Eight spin-polarized electrons on Haldane's sphere at 2l = 21 with Coulomb repulsion in the n = 1 level

N = 8 spin-polarized electrons share the 22 orbitals of one Landau level on a sphere, a finite shell with l = 21/2. That is the value 2l = 3 N − 3 of Laughlin's ν = 1/3 state. With n_m the number of pairs of angular momentum 2l − m (m odd), and Haldane's pseudopotentials V_m as coefficients,
H = 0.4716 n₁ + 0.3711 n₃ + 0.28 n₅ + 0.2397 n₇ + 0.2161 n₉ + 0.2007 n₁₁ + 0.1903 n₁₃ + 0.1831 n₁₅ + 0.1783 n₁₇ + 0.1755 n₁₉ + 0.1743 n₂₁.
These are the rounded values for 1/r (in units of e²/εℓ) in the n = 1 Landau level, with r the chord in magnetic lengths ℓ and radius √(19/2). There is no neutralizing background. Bound the ground-state energy E.

Bounds are rounded outwards (lower ones down, upper ones up), and the certificate's constant down. Gaps come from the printed numbers, and the shares of the excess are rounded to sum to 100%.

The 11 numbers n_m ≥ 0 sum to 28. Spread evenly over the pair states they give 8.139, the mean energy of all 319,770 states. The occupations 1100000000111110000001 of the L_z orbitals give E ≤ 7.580. An unrestricted determinant (0.2 s) gives E ≤ 7.532. The best vector in 8,512 occupation states (0.5 s) gives E ≤ 7.409. Gaps to the best upper bound are given as shares of the 0.730 gained below that mean.

Minimizing ⟨H⟩ over mean n_m, under conditions that every state obeys, bounds E from below. The rank-k density multipole has the square G_k = 8 + 2 Σ R_k(m) n_m ≥ 0, where the 6j symbol in R_k(m) = 22(−1)^m{21/2 21/2 21−m; 21/2 21/2 k} makes it a polynomial in x = (21 − m)(22 − m)/241.5 − 1: R₁ = x, R₂ = (483 x² + 2 x − 161)/320.
With G₁ alone, the minimum 6.674 has n₇ = 238/9 and n₉ = 14/9, where R₁ ≈ −0.130, −0.354 and G₁ = 0. Dually, with rounded multipliers, every V_m ≥ 0.2534 + 0.1055 R₁, and Σ R_k n_m ≥ −4, so E ≥ 28·0.2534 − 4·0.1055 ≥ 6.673.
With G₁ and G₂ alone, the minimum 7.108 has n₅ ≈ 20.16, n₇ = 46/31 and n₂₁ = 108/17, where R₂ ≈ −0.478, −0.478, 1.000 and G₁ = G₂ = 0. Dually, again with rounded multipliers, every V_m ≥ 0.2831 + 0.1570 R₁ + 0.0481 R₂, so E ≥ 28·0.2831 − 4·0.2051 ≥ 7.106.
With G₁, …, G₃ alone, the minimum 7.229 has n₁ ≈ 1.34, n₅ ≈ 17.51, n₁₃ ≈ 2.94 and n₁₅ ≈ 6.21, where R₃ ≈ −0.083, −0.198, 0.197, −0.163 and G₁ = G₂ = G₃ = 0.
With G₁, …, G₆ alone, the minimum 7.232 has n₁ ≈ 1.39, n₅ ≈ 17.29, n₁₃ ≈ 5.62, n₁₅ ≈ 2.54 and n₂₁ ≈ 1.16, where R₆ ≈ −0.432, −0.168, −0.103, −0.425, 1.000 and G₁ = G₂ = G₃ = G₆ = 0.
Each row gives the bound, and the multipole that its minimum violates most, both from unrounded n_m.
conditions | E ≥ | gap | worst multipole | time
G_k, k ≤ 1 | 6.674 | 101% | G₂ = −18 | <1 ms
G_k, k ≤ 2 | 7.108 | 41% | G₁₃ = −17 | <1 ms
G_k, k ≤ 3 | 7.229 | 25% | G₆ = −4.9 | <1 ms
G_k, k ≤ 4 | 7.229 | 25% | G₆ = −4.9 | <1 ms
G_k, k ≤ 5 | 7.229 | 25% | G₆ = −4.9 | <1 ms
G_k, k ≤ 6 | 7.232 | 24% | G₇ = −6.2 | <1 ms
G_k, k ≤ 8 | 7.235 | 24% | G₁₃ = −3.6 | 2 ms
G_k, k ≤ 10 | 7.235 | 24% | G₁₃ = −3.6 | 2 ms
G_k, k ≤ 12 | 7.235 | 24% | G₁₃ = −3.6 | 2 ms
G_k, k ≤ 16 | 7.238 | 23% | all ≥ 0 | 3 ms
Onsager's choice, subtracting the potential's own multipole expansion, gives 6.247 (gap 159%).

A rounded certificate for the full linear program subtracts
0.0972 G₁ + 0.0432 G₂ + 0.0106 G₃ + 0.001 G₆ + 0.0005 G₇ + 0.0005 G₁₂ + 0.001 G₁₃ + 0.0005 G₁₄
from H, leaving the constant −1.23600 and pair energies ≥ 0.30246. So E ≥ 28·0.30246 − 1.23600 ≥ 7.232. The best trial state's excess of 0.177 over that sits, by unrounded values, in n₃ (41%), G₃ (24%), G₂ (24%) and G₆ (3%), with the other 8% in smaller terms. The unrounded certificate, which isn't printed, proves the stronger 7.238.

For cubic O, O†O + OO† has no three-body part, so it constrains the n_m too. Its positivity for O = a†a†a† (T1: 27 blocks up to 4×4, 40 ms) leaves the bound as it is. Adding O = a†a†a (T2: 31 blocks up to 11×11, 0.1 s) gives 7.342 (gap 9.2%). In all, 7.342 ≤ E ≤ 7.409, with the lower bound from the run with T2, whose own certificate isn't printed.

The mean n_m for m ≤ 19 at each optimum, and the structure factor from all the unrounded n_m (uncertified):
m | x | spread evenly | linear program | + T1, T2 | best trial
1 | 0.74 | 4.97 | 1.70 | 2.15 | 1.53
3 | 0.42 | 4.48 | 0 | 1.70 | 4.10
5 | 0.13 | 4.00 | 14.70 | 9.06 | 7.67
7 | −0.13 | 3.52 | 2.70 | 5.22 | 3.48
9 | −0.35 | 3.03 | 1.18 | 2.87 | 2.51
11 | −0.54 | 2.55 | 0.88 | 1.28 | 2.37
13 | −0.70 | 2.06 | 1.36 | 0.83 | 2.34
15 | −0.83 | 1.58 | 2.26 | 1.31 | 2.04
17 | −0.92 | 1.09 | 1.77 | 1.78 | 1.24
19 | −0.98 | 0.61 | 1.46 | 1.44 | 0.61
G_k/8 for k = 1, …, 12, linear program: 0, 0, 0, 2.31, 1.59, 0, 0, 0.91, 1.90, 1.63, 0.82, 0.
+ T1, T2: 0.00, 0.10, 0.34, 2.09, 0.77, 0.49, 0.51, 0.93, 1.24, 1.14, 0.81, 0.51.
Best trial: 0.00, 0.12, 0.50, 1.26, 1.40, 0.75, 0.67, 0.88, 1.02, 0.94, 0.64, 0.44.

Adding ⟨H⟩ ≤ 7.409 and extremizing each quantity proves that every ground state has 0.17 ≤ ⟨n₁⟩ ≤ 3.96, ⟨n₃⟩ ≤ 6.88, 1.79 ≤ ⟨G₅⟩ ≤ 16.87 and G₁ ≤ 0.684. As L(L + 1) = 120.75 G₁, its angular momentum is L ≤ 8, out of a possible 56.